Consistent marginals for the domain-wall-conserving Ising chain

Each site n ∈ ℤ has a spin ½, with Pauli matrices Xₙ, Yₙ, Zₙ, and

H = Σₙ [−Zₙ + XₙZₙ₊₁Xₙ₊₂ + 0.5 XₙXₙ₊₁ − Xₙ].

Bound the ground-state energy per site, e, by requiring a cluster's density matrix to look translation invariant.

Gaps and percentages come from the printed, rounded numbers, unless stated otherwise.

On sites 1, 2, 3, sharing each term equally among its copies gives

K = −(1/3) (Z₁ + Z₂ + Z₃ + X₁ + X₂ + X₃) + X₁Z₂X₃ + (1/4) (X₁X₂ + X₂X₃),

whose translates add up to H. The lowest of the 8 levels of K is −1.61241. So e ≥ −1.6125 (bounds are verified and rounded outwards). Averaged over translations, the true state has the same reduced density matrix (marginal) on sites 1, 2 and on 2, 3, and minimizing ⟨K⟩ under that condition raises the bound to −1.5447. To see what matters, each row below requires one more operator to have the same mean on all its copies in the cluster. Each was picked for its gain and simplicity, from up to 13 tried at that step.

operator | copies' means in the previous optimal density matrix | e ≥ | part of the full gain so far | lost if only this row is dropped (from unrounded values)
Zₙ | 0.63, 0.91, 0.63 | −1.5983 | 21% | 77%
ZₙXₙ₊₁ | 0.72, −0.06 | −1.5721 | 60% | 51%
Xₙ | 0.03, 0.13, 0.34 | −1.5502 | 92% | 38%
XₙXₙ₊₁ | −0.15, −0.27 | −1.5449 | 99.7% | 8%

The multipliers of these conditions add terms that cancel between translates. Rounded, they give the certificate

K′ = −Z₁ + X₁Z₂X₃ + 0.5 X₁X₂ − 0.5 X₁ − 0.5 X₂ + 0.26 Z₁X₂ − 0.26 Z₂X₃.

The lowest of the 8 levels of K′ is −(25 + 37√2)/50 ≈ −1.54652. So e ≥ −1.5466. The last row's −1.5449 uses the multipliers before rounding, and the full −1.5447 uses all the conditions, in separate certificates.

Matrix-product states of bond dimension χ give e ≤ −1.364 (χ = 2), −1.384 (χ = 4) and −1.388 (χ = 8 to 32). The best product state found has −1.226, so the correlation energy is about 0.162. The table's three lower bounds impose no condition, equal means for the terms of H, and equal marginals. The gap from the third to −1.388 is given relative to the correlation energy.

cluster | states | no condition | terms of H | marginals | gap | time
1, 2, 3 | 8 | −1.6125 | −1.580 | −1.5447 | 97% | 0.3 s
1…4 | 16 | −1.668 | −1.527 | −1.50001 | 69% | 0.02 s
1…5 | 32 | −1.636 | −1.476 | −1.445 | 35% | 0.03 s
1…6 | 64 | −1.557 | −1.450 | −1.431 | 27% | 0.1 s
1…7 | 128 | −1.499 | −1.430 | −1.426 | 23% | 2 s

Hence −1.426 ≤ e ≤ −1.388. The lower bound comes from the marginals on sites 1…7, by a separate certificate that is not printed. On sites 1…7, operators outside H close 10% of the gap left at −1.430.

uncertified mean | optimum on 3 spins | on 7 | trial state
Zₙ | 0.658 | 0.609 | 0.586
XₙZₙ₊₁Xₙ₊₂ | −0.659 | −0.609 | −0.595
XₙXₙ₊₁ | −0.262 | −0.143 | −0.103
Xₙ | 0.096 | 0.137 | 0.156
ZₙXₙ₊₁ | −0.003 | 0.000 | −0.002

The optimum has entropy 0.32 bits on sites 1, 2, 3 but 0.91 on 1, 2, a drop that no translation-invariant state can have. On 1…7 the drop is 0.70 bits.

With coefficient g on O = Xₙ, equal marginals within sites 1…6 and freshly optimized trial states with χ ≤ 16 give:

g | e ≥ | e ≤ | product state | gap | ⟨O⟩ at the optimum | in the trial state
−0.25 | −1.360 | −1.317 | −1.131 | 23% | 0.036 | 0.037
−0.5 | −1.374 | −1.331 | −1.150 | 24% | 0.073 | 0.075
−1 | −1.431 | −1.388 | −1.226 | 27% | 0.154 | 0.156
−1.5 | −1.528 | −1.490 | −1.353 | 28% | 0.232 | 0.256
−2 | −1.673 | −1.653 | −1.546 | 19% | 0.398 | 0.417